Effective mass along ∇x from the ground state's density, in a hexagonal lattice with plane group p3

In the infinite continuum, H = −∇² + (∇²√ρ)/√ρ has ground state √ρ, where

ρ = 1 + 0.2 C₁ + 0.15 C₂ − 0.2 C₃
C₁ = cos x + cos y + cos(x − y)
C₂ = sin(2x − y) − sin(x − 2y) − sin(x + y)
C₃ = sin 2x − sin 2y − sin(2x − 2y)

The coordinates are the phases of the reciprocal basis vectors, in which ∇² = ∂x² + ∂x∂y + ∂y². For small k along ∇x the lowest band is φ|k|². Bound φ = m/m*, which is also a mean-field condensate's superfluid fraction at this density.

Bounds are rounded outwards (lower ones down, upper ones up). Percentages come from the printed numbers.

For periodic u, the state √ρ exp(iκ(x + u)) has energy κ²J, where J = ⟨ρ|∇(x + u)|²⟩ is a mean over the cell. The best u is exact to order κ², so φ = min J. Subdividing the cell proves 0.18 ≤ ρ ≤ 1.77, so φ ≥ 0.18. By Cauchy–Schwarz, any conserved current also gives a lower bound. A uniform one gives φ ≥ 1/⟨1/ρ⟩ ≥ 0.82. At fixed x, ρ averages to 1 + 0.2 cos x − 0.2 sin 2x, so the best u(x) gives the harmonic mean of that, φ ≤ 0.958.

Any u has a residual r = ∇·ρ∇(x + u), and correcting it would lower J by exactly ⟨r (−∇·ρ∇)⁻¹ r⟩. Replacing ρ there by its extremes puts the minimum between J − R/0.18 and J − R/1.77, where R = ⟨r (−∇²)⁻¹ r⟩. These 38 waves are needed, with −∇²f = tf:

wave | t | mean square
f₁ = sin x | 1 | 1/2
f₂ = sin(x − y) | 1 | 1/2
f₃ = sin y | 1 | 1/2
f₄ = cos(2x − y) | 3 | 1/2
f₅ = cos(x + y) | 3 | 1/2
f₆ = cos 2x | 4 | 1/2
f₇ = cos(2x − 2y) | 4 | 1/2
f₈ = cos 2y | 4 | 1/2
f₉ = cos x | 1 | 1/2
f₁₀ = cos(x − y) | 1 | 1/2
f₁₁ = cos y | 1 | 1/2
f₁₂ = sin(2x − y) | 3 | 1/2
f₁₃ = sin(x + y) | 3 | 1/2
f₁₄ = sin(x − 2y) | 3 | 1/2
f₁₅ = sin 2x | 4 | 1/2
f₁₆ = sin(2x − 2y) | 4 | 1/2
f₁₇ = sin 2y | 4 | 1/2
f₁₈ = cos(3x − y) | 7 | 1/2
f₁₉ = sin(3x − y) | 7 | 1/2
f₂₀ = cos(3x − 2y) | 7 | 1/2
f₂₁ = sin(3x − 2y) | 7 | 1/2
f₂₂ = cos(2x + y) | 7 | 1/2
f₂₃ = sin(2x + y) | 7 | 1/2
f₂₄ = sin(2x − 3y) | 7 | 1/2
f₂₅ = cos(x + 2y) | 7 | 1/2
f₂₆ = sin(x + 2y) | 7 | 1/2
f₂₇ = sin(x − 3y) | 7 | 1/2
f₂₈ = cos 3x | 9 | 1/2
f₂₉ = sin 3x | 9 | 1/2
f₃₀ = sin(3x − 3y) | 9 | 1/2
f₃₁ = sin 3y | 9 | 1/2
f₃₂ = sin(4x − 2y) | 12 | 1/2
f₃₃ = sin(2x + 2y) | 12 | 1/2
f₃₄ = sin(4x − y) | 13 | 1/2
f₃₅ = sin(4x − 3y) | 13 | 1/2
f₃₆ = sin(3x + y) | 13 | 1/2
f₃₇ = sin(x + 3y) | 13 | 1/2
f₃₈ = sin 4x | 16 | 1/2

∇x·∇C₁ = −f₁ − 0.5 f₂ − 0.5 f₃, ∇x·∇C₂ = 1.5 f₄ − 1.5 f₅ and ∇x·∇C₃ = 2 f₆ − f₇ − f₈. So u = 0 has r = −0.2 f₁ − 0.1 f₂ − 0.1 f₃ + 0.225 f₄ − 0.225 f₅ − 0.4 f₆ + 0.2 f₇ + 0.2 f₈ and R = 0.2²×(1/2)/1 + 0.1²×(1/2)/1 + 0.1²×(1/2)/1 + 0.225²×(1/2)/3 + 0.225²×(1/2)/3 + 0.4²×(1/2)/4 + 0.2²×(1/2)/4 + 0.2²×(1/2)/4 ≈ 0.07688, giving 0.572 ≤ φ ≤ 0.957, which gains nothing from below. Next vary u in f₁, f₄, f₅ and f₆.

−∇·(C₁∇f₁) = (1/4) f₂ + (1/4) f₃ + (3/4) f₁₂ + (3/4) f₁₃ + f₁₅
−∇·(C₂∇f₁) = (1/2) f₇ − (1/2) f₈ − (1/4) f₁₀ + (1/4) f₁₁ − (5/4) f₁₈ + (5/4) f₂₂
−∇·(C₃∇f₁) = −(1/2) f₉ + f₂₀ + f₂₅ − (3/2) f₂₈
−∇·(C₁∇f₄) = (3/2) f₆ + (3/2) f₇ + (3/4) f₉ + (3/4) f₁₀ + (9/4) f₁₈ + (9/4) f₂₀
−∇·(C₂∇f₄) = (3/4) f₁₃ + (3/4) f₁₄ − (9/4) f₂₉ − (9/4) f₃₀ + 3 f₃₂
−∇·(C₃∇f₄) = −(3/2) f₂₃ + (3/2) f₂₄ + 3 f₃₄ − 3 f₃₅
−∇·(C₁∇f₅) = (3/2) f₆ + (3/2) f₈ + (3/4) f₉ + (3/4) f₁₁ + (9/4) f₂₂ + (9/4) f₂₅
−∇·(C₂∇f₅) = −(3/4) f₁₂ + (3/4) f₁₄ + (9/4) f₂₉ + (9/4) f₃₁ − 3 f₃₃
−∇·(C₃∇f₅) = −(3/2) f₁₉ − (3/2) f₂₇ + 3 f₃₆ − 3 f₃₇
−∇·(C₁∇f₆) = (3/2) f₄ + (3/2) f₅ + f₉ + (5/2) f₁₈ + (5/2) f₂₂ + 3 f₂₈
−∇·(C₂∇f₆) = (1/2) f₂ − (1/2) f₃ − 2 f₂₁ + 2 f₂₆ + (7/2) f₃₄ − (7/2) f₃₆
−∇·(C₃∇f₆) = f₁₆ + f₁₇ − 3 f₃₂ − 3 f₃₃ + 4 f₃₈

With coefficients c₁, c₄, c₅ and c₆, J = 1 + 0.2 c₁ − 0.225 c₄ + 0.225 c₅ + 0.4 c₆ + 0.5 c₁² + 1.5 c₄² + 0.3 c₄c₆ + 1.5 c₅² + 0.3 c₅c₆ + 2 c₆². Near its minimum, u = −0.2 f₁ + 0.09 f₄ − 0.06 f₅ − 0.1 f₆ has J ≈ 0.943 and
r = −0.0825 f₂ − 0.0975 f₃ − 0.015 f₄ − 0.015 f₅ − 0.009 f₆ + 0.188 f₇ + 0.203 f₈ + 0.0355 f₉ − 0.021 f₁₀ + 0.0165 f₁₁ + 0.02325 f₁₂ + 0.019875 f₁₃ − 0.003375 f₁₄ + 0.04 f₁₅ − 0.02 f₁₆ − 0.02 f₁₇ − 0.028 f₁₈ + 0.018 f₁₉ − 0.0805 f₂₀ − 0.03 f₂₁ + 0.1145 f₂₂ − 0.027 f₂₃ + 0.027 f₂₄ − 0.013 f₂₅ + 0.03 f₂₆ + 0.018 f₂₇ + 0.12 f₂₈ + 0.050625 f₂₉ + 0.030375 f₃₀ + 0.02025 f₃₁ + 0.0195 f₃₂ + 0.033 f₃₃ + 0.1065 f₃₄ − 0.054 f₃₅ − 0.0885 f₃₆ + 0.036 f₃₇ − 0.08 f₃₈.
Then R ≈ 0.02318 (its largest parts being 22% from f₈, 21% from f₃ and 19% from f₇), so 0.81 ≤ φ ≤ 0.93. The best u has the symmetry of ∇x·∇ρ, and all such waves up to a cutoff give:

symmetrized waves in u | J ≤ | φ ≥ | φ ≤ | width/(1 − φ) | time
18 with t ≤ 4 | 0.923 | 0.887 | 0.919 | 37% | 1 ms
42 with t ≤ 12 | 0.9171 | 0.9060 | 0.9160 | 12% | 1 ms
96 with t ≤ 27 | 0.91471 | 0.91395 | 0.91464 | 0.81% | 2 ms
222 with t ≤ 61 | 0.914521 | 0.914493 | 0.914518 | 0.029% | 4 ms
378 with t ≤ 103 | 0.9145130 | 0.9145113 | 0.9145129 | 0.0019% | 9 ms

So 1.0934782 ≤ m*/m ≤ 1.0934803. Second order in ρ − 1 gives 1 − 0.07688, which is provably too high, by about 10% of 1 − φ.

Changing the modulation gives:

ρ | second order | certified φ
1 + 0.1 C₁ + 0.075 C₂ − 0.1 C₃ | 0.9808 | [0.9804, 0.9805]
1 − 0.1 C₁ − 0.075 C₂ + 0.1 C₃ | 0.9808 | [0.9799, 0.9800]
1 + 0.15 C₂ − 0.2 C₃ | 0.9531 | [0.9501, 0.9502]
1 + 0.2 C₁ − 0.2 C₃ | 0.9400 | [0.9347, 0.9348]
1 + 0.2 C₁ + 0.15 C₂ | 0.9531 | [0.9519, 0.9520]